Local-energy lower bounds in the M = 0⁺ sector of charges −2, −1, +3 with masses 1, 2, 1 in a plane

Particles 1, 2 and 3 have charges −2, −1, +3 and masses 1, 2, 1, and move in a continuous plane, with 1/r potentials. With ħ = 1,
H = p₁²/2 + p₂²/4 + p₃²/2 − 6/r₁ − 3/r₂ + 2/r₁₂,
where r₁ and r₂ are measured from particle 3 and p₃ = −p₁ − p₂.
The M = 0⁺ sector has angular momentum 0 and even parity under reflection. Its continuum starts at E∞ = −36, the 1s energy of the pair (1, 3), whose reduced mass is 0.5. Bound the bottom E₁ of its spectrum from below without knowing any higher level, with gaps relative to the binding energy B = E∞ − E₁.

Bounds and the final range are rounded outwards (lower ends down, upper ends up). Gaps come from the printed numbers.

Barta's inequality. Take φ = exp(−S), which needn't be normalizable. Writing ψ = φf gives ⟨H⟩ = ∫ |φ|² Σᵢ|∇ᵢf|²/(2mᵢ) + ⟨Hφ/φ⟩, so E₁ is at least the infimum of the local energy Hφ/φ = V + Σᵢ(ΔᵢS − |∇ᵢS|²)/(2mᵢ). The poles of the potential V cancel if S's slope in each distance is exactly that pair's reduced mass times its attraction, divided by ½ (in a plane), here 0.5 × 6/0.5, (2/3) × 3/0.5 and −(2/3) × 2/0.5. That gives S₀ = 6r₁ + 4r₂ − (8/3)r₁₂ and, with θᵢ the angle at particle i,
Hφ/φ = −160/3 + 16 cos θ₁ + (16/3) cos θ₂ − 24 cos θ₃.
This is least on a straight line, since a stationary triangle would need all three cosines' coefficients to share a strict sign. With particle 1, 2 or 3 in the middle it is −88, −200/3 or −8, so E₁ ≥ −88. Dropping the repulsion and p₃² gives −108, which is worse. From above, 126 Hylleraas terms give E₁ ≤ −39.195, which sets the scale B ≈ 3.195.

Cubic corrections. Take S = S₀ + P/(ℓ² + r₁² + r₂²) with ℓ = 0.3, where the cubic P leaves those slopes unchanged wherever two particles meet. Hφ/φ is concave in P, so the best P solves a convex problem. Its terms were dropped one at a time, always the one least missed on a sample of triangles. The table admits them in the reverse order, and gives the best bound so far:
term added | E₁ ≥ | gap/B
r₁₂² | −88 | 15
r₂(r₁² − r₁₂²) | −71.1 | 10
r₁³ | −64.2 | 7.8
r₁₂³ | −63.7 | 7.7
r₁(r₂² − r₁₂²) | −63.5 | 7.6
[r₁r₂(r₁ + r₂ − r₁₂) + r₁₂(r₁² + r₂²)/2] | −62 | 7.1
r₂³ | −58.9 | 6.2
r₂² | −58.3 | 6.0
r₁² | −57.6 | 5.8
r₁₂(r₁² − r₂²) | −57.6 | 5.8
With all the terms, ℓ = 0.04 gives −69.5, ℓ = 0.1 gives −62.5 and ℓ = 0.8 gives −64.5.

Certificates. Clearing denominators turns Hφ/φ − E into a polynomial of degree 11, and its Bernstein coefficients are checked to be nonnegative on boxes of size and shape that cover all triangles, however large. With P's coefficients rounded, which can cost a little,
P = 0.82r₁₂² − 1.9r₂(r₁² − r₁₂²) proves E₁ ≥ −71.3;
P = 0.91r₁₂² − 1.3r₁³ − r₂(r₁² − r₁₂²) proves E₁ ≥ −64.4;
P = 0.177r₂² + 0.933r₁₂² − 3.11r₁³ − 2.13r₂³ − 1.97r₁₂³ − 2.44r₁(r₂² − r₁₂²) − 3.2r₂(r₁² − r₁₂²) + 3.7[r₁r₂(r₁ + r₂ − r₁₂) + r₁₂(r₁² + r₂²)/2] proves E₁ ≥ −58.5. On a few triangles, the local energy of S₀ compares as follows with that for the last P, whose three parts use the unrounded slopes:
r₁, r₂, r₁₂ | Hφ/φ for S₀ | S's three slopes | V | terms linear in S | quadratic term | Hφ/φ
0.1, 0.2, 0.2 | −51 | 5.46, 3.42, 0.968 | −65 | 60 | −47 | −52
0.1, 0.5, 0.6 | −8 | 5.83, 1.57, 1.62 | −62.7 | 52.6 | −39.4 | −49.5
0.2, 0.1, 0.1 | −67 | 4.08, 4.30, −0.470 | −40 | 52 | −47 | −35
0.2, 0.3, 0.4 | −32 | 4.34, 2.86, 1.78 | −35 | 12 | −32 | −55
0.3, 0.4, 0.5 | −39 | 3.72, 2.66, 1.70 | −24 | 6 | −27 | −45
0.4, 0.5, 0.1 | −88 | 4.72, 3.35, −1.34 | −1 | 12 | −52 | −41
0.5, 0.2, 0.4 | −56 | 2.18, 4.58, 1.16 | −22 | 24 | −30 | −28
0.6, 0.8, 1 | −39 | 3.60, 2.65, 1.07 | −11.8 | 1.1 | −22.5 | −33.2

What holds the cubic bound down at ℓ = 0.3. The dual optimum (uncertified) is a distribution over the triangles where Hφ/φ is least. Each row merges nearby triangles and shows the heaviest:
weight | r₁, r₂, r₁₂
37% | 0.152, 0.289, 0.391
29% | 0.0890, 0.0890, ≈ 0 (flat)
14% | infinitely large, as 1.00 : 1.00 : ≈ 0 (flat)
10% | infinitely large, as ≈ 0 : 1.00 : 1.00 (flat)
5% | 0.190, ≈ 0, 0.190 (flat)
5% | ≈ 0, 0.232, 0.232 (flat)
< 1% | all others

Higher degrees. Take S = S₀ + P/(ℓ² + r₁² + r₂²)ⁿ, with P of degree 2n + 1 and ℓ from a coarse scan:
n | coefficients | ℓ | E₁ ≥ | gap/B | seconds
1 | 10 | 0.3 | −57.6 | 5.8 | 1
2 | 40 | 0.2 | −41.99 | 0.87 | 5
3 | 98 | 0.2 | −39.749 | 0.17 | 30
So −39.749 ≤ E₁ ≤ −39.195. The binding energy lies between 3.195 and 3.749.